The best shape of cluster for the periodic Anderson model on the triangular lattice at n = 2

Spin-½ electrons move on an infinite two-dimensional lattice. Each site i also has a second orbital, labelled i′. The bond vectors, in the lattice basis, are (1,0), (0,1), (1,1). Each site has six bonds.

  H = −Σ_bonds t T_ij + Σ_sites [U₂ d_i′ + ε′ n_i′ − v T_ii′],

with T_ij = Σ_σ (c†_iσ c_jσ + h.c.), n_i = n_i↑ + n_i↓ and d_i = n_i↑ n_i↓. Here t = 1, U₂ = 4, ε′ = −2 and v = 1. There are n = 2 electrons per site, and e is the ground-state energy per site.

Which of these clusters of four sites gives the highest lower bound on e? Sites are named by position, so 10 is the site at (1,0).
  (a) 00 01 10 12
  (b) 01 10 11 22
  (c) 00 01 02 11
  (d) 00 01 10 11

Bounds are rounded outwards (lower ones down, upper ones up). Gaps come from the printed numbers.

Averaging a ground state over the lattice's symmetries keeps its energy and gives equivalent terms equal means. So if a cluster operator h has the same total coefficient, for each type of term, as one cell of H − μ Σ (n_i + n_i′), then e − 2μ = ⟨h⟩, which is at least the lowest level λ of h over all sectors of particle number and Sᶻ. Each bound has its own best μ, and a cluster's means refer to a mixture of the lowest states of h with the right density. A cell has three bonds, so with the sites numbered as listed, equal weights are:
cluster | bonds | shape | weight of a bond | of a site
(a) | 12 13 24 | path | 1 | 1/4
(b) | 13 23 34 | star | 1 | 1/4
(c) | 12 14 23 24 | triangle, one dangling site | 3/4 | 1/4
(d) | 12 13 14 24 34 | two triangles | 3/5 | 1/4

Upper bounds come from trial states. Uncorrelated sites, filled at random so as to minimize just the on-site terms, have energy about −3.2361. A Hartree–Fock state in a quadrupled cell (local spins up to 0.43 per orbital, hardly any net spin) gives e ≤ −4.2989. Separate strips holding 11/15 of the bonds, in matrix-product states of bond dimension 50, give e ≤ −4.0626. A gap is the distance from a lower bound to −4.2989, relative to the energy −3.2361 + 4.2989 = 1.0628 gained over the uncorrelated sites.

Each bound is at its best μ. N lists the particle numbers in one optimal mixture, with uncertified probabilities.
cluster | equal weights | optimized weights | gap | N | seconds
(a) | −6.6657 | −6.4389 | 201% | 8 | 11
(b) | −6.0788 | −5.7429 | 136% | 6 (0.027), 7 (0.036), 8 (0.853), 9 (0.043), 10 (0.026), others (0.015) | 23
(c) | −5.9496 | −5.5707 | 120% | 8 | 11
(d) | −5.3752 | −5.2346 | 88% | 8 | 6

Cluster (d) is best either way. Here a cluster with more bonds always gives the better optimized bound. Reweighting helps (c) most, by 0.3789.

The weights of (a), at μ = 0, round to
  h = −0.89(T_11′ + T_22′)/2 − 0.11(T_33′ + T_44′)/2 − 1.5 T_12 − 1.5(T_13 + T_24)/2 + 3.78(d_1′ + d_2′)/2 + 0.22(d_3′ + d_4′)/2 − 1.89(n_1′ + n_2′)/2 − 0.11(n_3′ + n_4′)/2.
With 0, 1, 2, … electrons the lowest levels are about 0.00, −1.98, −3.94, −4.94, −5.73, −6.07, −6.33, −6.390, −6.439, −6.390, −6.33, −6.07, −5.73, −4.94, −3.94, −1.98, 0.00. The proved minimum gives e ≥ −6.4390. A separate certificate, not shown, has less rounded coefficients, and its own minimum over all particle numbers gives −6.4389.

The weights of (c), at μ = 0.71, round to
  h = −0.14(T_11′ + T_44′)/2 − 0.8 T_22′ − 0.06 T_33′ − 1.95(T_12 + T_24)/2 − 0.39 T_14 − 0.66 T_23 + 0.7(d_1′ + d_4′)/2 + 3.02 d_2′ + 0.28 d_3′ − 0.47(n_1′ + n_4′)/2 − 2.07 n_2′ − 0.17 n_3′ − 0.67(n_1 + n_4)/2 − 0.16 n_2 + 0.12 n_3.
The levels are about 0.00, −2.59, −4.83, −6.17, −6.42, −6.67, −6.86, −6.986, −6.993, −6.988, −6.92, −6.78, −6.64, −6.48, −6.10, −4.56, −2.84. The proved minimum gives e ≥ −6.9931 + 0.71 × 2 = −5.5731. A separate certificate with less rounded coefficients gives −5.5707.

For (d), at μ = 0.5, h is the sum over rows of the coefficient times the average of the operators.
operators | equal share | mean at equal shares (uncertified) | optimized coefficient, rounded
T_ii′, total −1:
  T_11′, T_44′ | 1/2 | 0.48 | −0.98
  T_22′, T_33′ | 1/2 | 0.93 | −0.02
T_ij, total −3:
  T_12, T_13, T_24, T_34 | 4/5 | 0.92 | −2.29
  T_14 | 1/5 | 1.19 | −0.71
d_i′, total 4:
  d_1′, d_4′ | 1/2 | 0.03 | 3.93
  d_2′, d_3′ | 1/2 | 0.16 | 0.07
n_i′, total −2.5:
  n_1′, n_4′ | 1/2 | 0.99 | −2.46
  n_2′, n_3′ | 1/2 | 1.13 | −0.04
n_i, total −0.5:
  n_1, n_4 | 1/2 | 0.68 | −0.5
  n_2, n_3 | 1/2 | 1.20 | 0
The levels are about 0.00, −1.96, −3.89, −5.18, −6.18, −6.206, −6.228, −6.234, −6.235, −6.229, −6.212, −6.192, −5.88, −5.04, −4.16, −3.11, −2.00. The proved minimum gives e ≥ −6.2351 + 0.5 × 2 = −5.2351. A separate certificate with less rounded coefficients gives −5.2346. Equal weights let ⟨n_2⟩ exceed ⟨n_1⟩ by 0.52, and the optimum brings both to about 0.92.

The gap 0.9357 of (d) splits among the terms of H by the difference of their uncertified means:
term | coefficient per site | mean in the bound | in the best trial state | part of the gap
T_ii′ | −1 | 0.9252 | 0.7086 | 0.217
T_ij | −3 | 0.8853 | 0.6136 | 0.815
d_i′ | 4 | 0.1247 | 0.0789 | −0.183
n_i′ | −2 | 1.0762 | 1.0325 | 0.087

Two shapes can share H, each adding its own λ. Pairing (d) with (c) gains nothing at this precision. No other pair was tried.

Result: −5.2346 ≤ e ≤ −4.2989, a gap of 88%. The lower bound comes from the separate certificate for cluster (d).

With U₂ set to zero, the optimized bounds become (a) −6.8879, (b) −6.4722, (c) −6.4722 and (d) −6.4722, so now (b), (c) and (d) tie for best.